Is the CCSD density matrix that of any state? Hydroxydiazene (HNNOH) with N1–H1 at 1.5 Å, (8e, 8o)

The model geometry is planar Cs, with these bond lengths in Å: N1–N2 1.23; N2–O 1.33; N1–H1 1.02; O–H2 0.98. Angles: O–N2–N1 113°, H1–N1–N2 107°, H2–O–N2 107°. Dihedrals: O–N2–N1–H1 180°, H2–O–N2–N1 0°. From there N1–H1 is set to 1.5 Å, the pieces moving rigidly. H is the Coulomb Hamiltonian of 8 electrons in the 8 natural orbitals of a ¹A′ CASSCF/def2-SVP solution, with 8 inner orbitals (7 a′, 1 a″) kept full. This finite model is defined by its integrals in double precision, and its lower bounds say nothing about the continuum.

Orbitals (Cs labels; main atomic weights):
1 (a′): σ(O–H2); O 2p 64%, H2 1s 24%
2 (a′): σ(N2–O); O 2p 51%, N2 2p 37%
3 (a″): π(N1–N2); N1 2p 54%, N2 2p 43%
4 (a′): σ(N1–H1); N1 2p 52%, H1 1s 41%
5 (a′): σ*(N1–H1); H1 1s 56%, N1 2p 35%
6 (a″): π*(N1–N2); N2 2p 50%, N1 2p 45%
7 (a′): σ*(N2–O); N2 2p 40%, O 2p 29%
8 (a′): σ*(O–H2); H2 1s 58%, O 2p 23%, non-valence 10%

The determinant Φ with occupations |22220000⟩ lies at −184.5901 hartree. E is H's lowest singlet eigenvalue, in millihartree (mEh) from there, and −E will be called the correlation energy. Which positivity conditions do the CCSD moments break, and does that take the CCSD energy below E?

Energy bounds are rounded outwards (lower ones down, upper ones up), and the Hartree–Fock, MP2, CCSD and CCSD(T) energies towards E. The bounds' gaps, and the percentages that follow, come from the printed numbers.

⟨H⟩ is linear in the one- and two-electron density matrices (the moments), so its minimum under conditions that every state obeys is a lower bound, here certified in interval arithmetic. The minimizing moments are called the optimum. With annihilators a, occupations n = a†a and their total N, ⟨B†B⟩ ≥ 0 for any linear combination B of monomials aa (D), a†a† (Q) or a†a (G). For aaa (T1) or a†aa (T2), the three-electron terms cancel in ⟨B†B + BB†⟩ ≥ 0. The moments are spin-invariant, and obey the sum rules ⟨X(N − 8)⟩ = ⟨XS_z⟩ = 0 for X = 1 or a†a.

Full CI (924 ¹A′ functions) gives a state Ψ with the leading weights |22220000⟩ 0.878, |22202000⟩ 0.046, |22020200⟩ 0.040, |20220020⟩ 0.0065, |02220002⟩ 0.0052, |22111100⟩ 0.0043. Ψ proves E ≤ −150.172 and is numerically exact, so a lower bound's gap to that is its own slack. MP2, CCSD (iterated from the CISD amplitudes) and CCSD(T) are floating-point values for the same H, on the restricted Hartree–Fock solution that Φ relaxes to. Its HOMO–LUMO gap is 0.70 hartree. In mEh from Φ, it lies at −0.225, MP2 at −101.988, CCSD at −149.248 and CCSD(T) at −149.776.

The CCSD moments are symmetrized matrix elements between its left (Λ) and right states. They obey the sum rules and give its energy, but since the two states differ, squares need not be positive. Like the optima, they are uncertified. In this selection, n with no arrow counts both spins.
rounded mean of | Ψ | CCSD | DQG+T1+T2 | DQG
n₁ | 1.978 | 1.978 | 1.977 | 1.975
n₂ | 1.972 | 1.972 | 1.971 | 1.968
n₃ | 1.904 | 1.904 | 1.903 | 1.894
n₄ | 1.892 | 1.895 | 1.891 | 1.885
n₅ | 0.107 | 0.105 | 0.108 | 0.115
n₆ | 0.096 | 0.096 | 0.097 | 0.106
n₇ | 0.028 | 0.028 | 0.029 | 0.032
n₈ | 0.023 | 0.023 | 0.023 | 0.025
a†₅↑a†₅↓a₄↓a₄↑ | −0.216 | −0.214 | −0.216 | −0.225
a†₆↑a†₆↓a₃↓a₃↑ | −0.204 | −0.204 | −0.204 | −0.204
a†₇↑a†₇↓a₂↓a₂↑ | −0.085 | −0.085 | −0.085 | −0.094

An eigenvalue is the least value of a condition's mean square over B with coefficients of norm 1. For the CCSD moments:
condition | eigenvalue | its operator B
D | −0.00024 | 0.70 a₆↓a₅↑ − 0.70 a₆↑a₅↓ + …
Q | −0.00023 | 0.73 a†₃↑a†₃↓ − 0.56 a†₄↑a†₄↓ − 0.19 a†₂↑a†₄↓ + 0.19 a†₂↓a†₄↑ + 0.15 a†₆↑a†₆↓ + …
G | −0.00046 | 0.51 a†₃↑a₆↑ − 0.51 a†₃↓a₆↓ − 0.46 a†₄↑a₅↑ + 0.46 a†₄↓a₅↓ + …
T1 | above −10⁻⁵ | –
T2 | −0.00041 | 0.55 n₅↑a₄↑ + 0.49 n₅↓a₄↑ − 0.33 n₄↓a₄↑ − 0.30 a†₄↓a₅↓a₅↑ + 0.16 n₇↑a₄↑ + …

CCSD violates D, for example on orbitals 3 [π(N1–N2)] and 6 [π*(N1–N2)]. Take B₁ = a₃↓a₃↑ and B₂ = a₆↓a₆↑.
rounded mean of | Ψ | CCSD
B₁†B₁ = n₃↑n₃↓ | 0.94788 | 0.94817
B₂†B₂ = n₆↑n₆↓ | 0.04429 | 0.04397
B₁†B₂ = a†₃↑a†₃↓a₆↓a₆↑ | −0.20440 | −0.20433
In the last column the cross term's size exceeds the Cauchy–Schwarz limit √(0.94817×0.04397) = 0.20418. For B = 3B₁ + 14B₂, ⟨B†B⟩ = 9×0.94817 + 196×0.04397 − 84×0.20433 = −0.01207, against 0.04216 in Ψ.

CCSD violates Q, for example on orbitals 3 [π(N1–N2)] and 6 [π*(N1–N2)]. Take B₁ = a†₆↑a†₆↓ and B₂ = a†₃↑a†₃↓.
rounded mean of | Ψ | CCSD
B₁†B₁ = (1−n₆↑)(1−n₆↓) = 1 − n₆↑ − n₆↓ + n₆↑n₆↓ | 0.94785 | 0.94815
B₂†B₂ = (1−n₃↑)(1−n₃↓) = 1 − n₃↑ − n₃↓ + n₃↑n₃↓ | 0.04426 | 0.04395
B₁†B₂ = a₆↓a₆↑a†₃↑a†₃↓ = a†₃↑a†₃↓a₆↓a₆↑ | −0.20440 | −0.20433
In the last column the cross term's size exceeds the Cauchy–Schwarz limit √(0.94815×0.04395) = 0.20414. For B = 3B₁ + 14B₂, ⟨B†B⟩ = 9×0.94815 + 196×0.04395 − 84×0.20433 = −0.01617, against 0.03601 in Ψ.

CCSD violates G, for example on orbitals 2 [σ(N2–O)], 3 [π(N1–N2)], 4 [σ(N1–H1)], 5 [σ*(N1–H1)] and 6 [π*(N1–N2)]. Take B₁ = a†₅↑a₃↓, B₂ = a†₄↑a₆↓ and B₃ = a†₂↑a₆↓.
rounded mean of | Ψ | CCSD
B₁†B₁ = n₃↓(1−n₅↑) = n₃↓ − n₃↓n₅↑ | 0.902438 | 0.901205
B₂†B₂ = (1−n₄↑)n₆↓ = n₆↓ − n₄↑n₆↓ | 0.004385 | 0.001640
B₃†B₃ = (1−n₂↑)n₆↓ = n₆↓ − n₂↑n₆↓ | 0.001331 | 0.000632
B₁†B₂ = a†₃↓a₅↑a†₄↑a₆↓ = a†₃↓a†₄↑a₆↓a₅↑ | 0.036807 | 0.036497
B₁†B₃ = a†₃↓a₅↑a†₂↑a₆↓ = −a†₂↑a†₃↓a₆↓a₅↑ | 0.009435 | 0.008829
B₂†B₃ = −n₆↓a†₂↑a₄↑ | 0.000812 | 0.000689
For B = B₁ − 26B₂ + 15B₃, the last column gives ⟨B†B⟩ = 0.901205 + 676×0.001640 + 225×0.000632 − 52×0.036497 + 30×0.008829 − 780×0.000689 = −0.018349, against 1.901899 in Ψ.

The lower bounds L are:
conditions | L | gap over −E | seconds
DQ | −1345.401 | 796% | 0.2
DQG | −163.748 | 9.0% | 0.4
DQG+T1 | −154.226 | 2.7% | 0.7
DQG+T1+T2 | −150.770 | 0.40% | 4.8
Each comes with an identity ⟨H⟩ − L = a sum of squares, which holds for any moments that obey the sum rules. Split by condition, the certificates found give, in mEh:
certificate | moments | D | Q | G | T1 | T2 | rounding | ⟨H⟩ − L
DQ | Ψ | 606.045 | 589.184 | – | – | – | 0.000 | 1195.229
DQ | CCSD | 607.131 | 589.022 | – | – | – | 0.000 | 1196.153
DQG | Ψ | 1.416 | 1.241 | 10.919 | – | – | 0.000 | 13.576
DQG | CCSD | 1.398 | 1.219 | 11.882 | – | – | 0.001 | 14.500
DQG+T1 | Ψ | 0.109 | 0.144 | 1.956 | 1.843 | – | 0.002 | 4.054
DQG+T1 | CCSD | 0.051 | 0.032 | 2.895 | 2.001 | – | −0.001 | 4.978
DQG+T1+T2 | Ψ | 0.006 | 0.002 | 0.307 | 0.016 | 0.266 | 0.001 | 0.598
DQG+T1+T2 | CCSD | 0.008 | 0.004 | 0.705 | 0.021 | 0.784 | 0.000 | 1.522

CCSD is at least 0.924 mEh above E (about 0.62% of −E), although no state has its moments. CCSD(T) is at least 0.396 mEh above E (about 0.26% of −E). MP2 is at least 48.184 mEh above E (about 32% of −E).